Building the Kantorovich potential of four electrons on 6 sites of a triangular lattice

A finite lattice model has four electrons, at most two per site. Along two unit vectors at 60°, the sites are A (2,0), B (3,0), C (1,1), D (2,1), E (0,2), F (2,2):

    A B
   C D
  E   F

The Coulomb pair energy 100/r is rounded to w = 100, 58, 50, 38 at squared distances r² = 1, 3, 4, 7. A pair on one site has w = 150. The mean occupations are ρ = A 0.25, B 0.4, C 0.8, D 1.1, E 1.1, F 0.35. A plan is a mixture of configurations (lists of occupied sites) with these means, and V is the least mean repulsion of any plan. No quantum state with these occupations has less.

The pair energies are
    A   B   C   D   E   F
A 150 100 100 100  50  50
B     150  58 100  38  58
C         150 100 100  58
D             150  58 100
E                 150  50
F                     150

Given any potential u on the sites, call a configuration's repulsion minus its sum of u its net energy. If c is the lowest of the 90 net energies, averaging gives V ≥ c + Σ u_i ρ_i. Start from the potential of ρ less the one unit of charge nearest the site (its own first), rounded: u = A 228, B 184, C 269, D 259, E 204, F 182. The lowest is BCEF, with c = 362 − 184 − 269 − 204 − 182 = −477, so V ≥ −477 + 918.8 = 441.8.

If every lowest configuration has at most k electrons in a set S, but ρ(S) > k, raising u on S by δ gains δ(ρ(S) − k), until a fuller configuration ties. Each step scans many sets for an S with a large gain. It lists the configurations that are lowest, then one that ties with them soonest and its present net energy.
1. S = CDE has ρ = 3 but gets 2 from BCEF. BCDE has 3 there, at 454 − 184 − 269 − 259 − 204 = −462, so δ = 15. Now u = (228, 184, 284, 274, 219, 182), c = −507, V ≥ 456.8.
2. S = DEF has ρ = 2.55 but gets 2 from BCDE, BCEF. ADEF has 3 there, at 408 − 228 − 274 − 219 − 182 = −495, so δ = 12. Now u = (228, 184, 284, 286, 231, 194), c = −531, V ≥ 463.4.
3. S = ACDE has ρ = 3.25 but gets at most 3 from ADEF, BCDE, BCEF. ACDE has 4 there, at 508 − 228 − 284 − 286 − 231 = −521, so δ = 10. Now u = (238, 184, 294, 296, 241, 194), c = −561, V ≥ 465.9.
4. S = E has ρ = 1.1 but gets 1 from ACDE, ADEF, BCDE, CDDE. ADEE has 2 there, at 466 − 238 − 296 − 241 − 241 = −550, so δ = 11. Now u = (238, 184, 294, 296, 252, 194), c = −572, V ≥ 467.
5. S = CEF has ρ = 2.25 but gets 2 from ACDE, ADEE, ADEF, BCDE, CDDE. ACEF has 3 there, at 408 − 238 − 294 − 252 − 194 = −570, so δ = 2. Now u = (238, 184, 296, 296, 254, 196), c = −576, V ≥ 467.5.

The lowest configurations can now be mixed into ρ, and such a plan attains the bound:
probability | configuration | repulsion | sum of u
0.4 | BCDE | 58 + 100 + 38 + 100 + 100 + 58 = 454 | 1030
0.2 | CDEF | 100 + 100 + 58 + 58 + 100 + 50 = 466 | 1042
0.15 | CDDE | 100 + 100 + 100 + 150 + 58 + 58 = 566 | 1142
0.1 | ADEE | 100 + 50 + 50 + 58 + 58 + 150 = 466 | 1042
0.1 | ADEF | 100 + 50 + 50 + 58 + 100 + 50 = 408 | 984
0.05 | ACEF | 100 + 50 + 50 + 100 + 58 + 50 = 408 | 984
Hence V = 0.4·454 + 0.2·466 + 0.15·566 + 0.1·466 + 0.1·408 + 0.05·408 = 467.5, which is 271.07 below the mean field, ½Σ_ij w_ij ρ_i ρ_j = 738.57. Relative to that 271.07, the gap was 9.5% initially, 3.9% after step 1, 0.59% after step 3 and 0.18% after step 4.

An error in the potential leaves the bound valid, at this price:
change | a lowest configuration | change in c | change in Σ u_i ρ_i | loss
u_D + 5 | CDDE | −10 | 5.5 | 4.5
u_D − 5 | ACEF | 0 | −5.5 | 5.5
u_E + 5 | ADEE | −10 | 5.5 | 4.5
u_E − 5 | ACDE | 5 | −5.5 | 0.5
u_C + 5 | ACDE | −5 | 4 | 1
u_C − 5 | ADEE | 0 | −4 | 4
u_B + 5 | BCDE | −5 | 2 | 3
u_B − 5 | ACDE | 0 | −2 | 2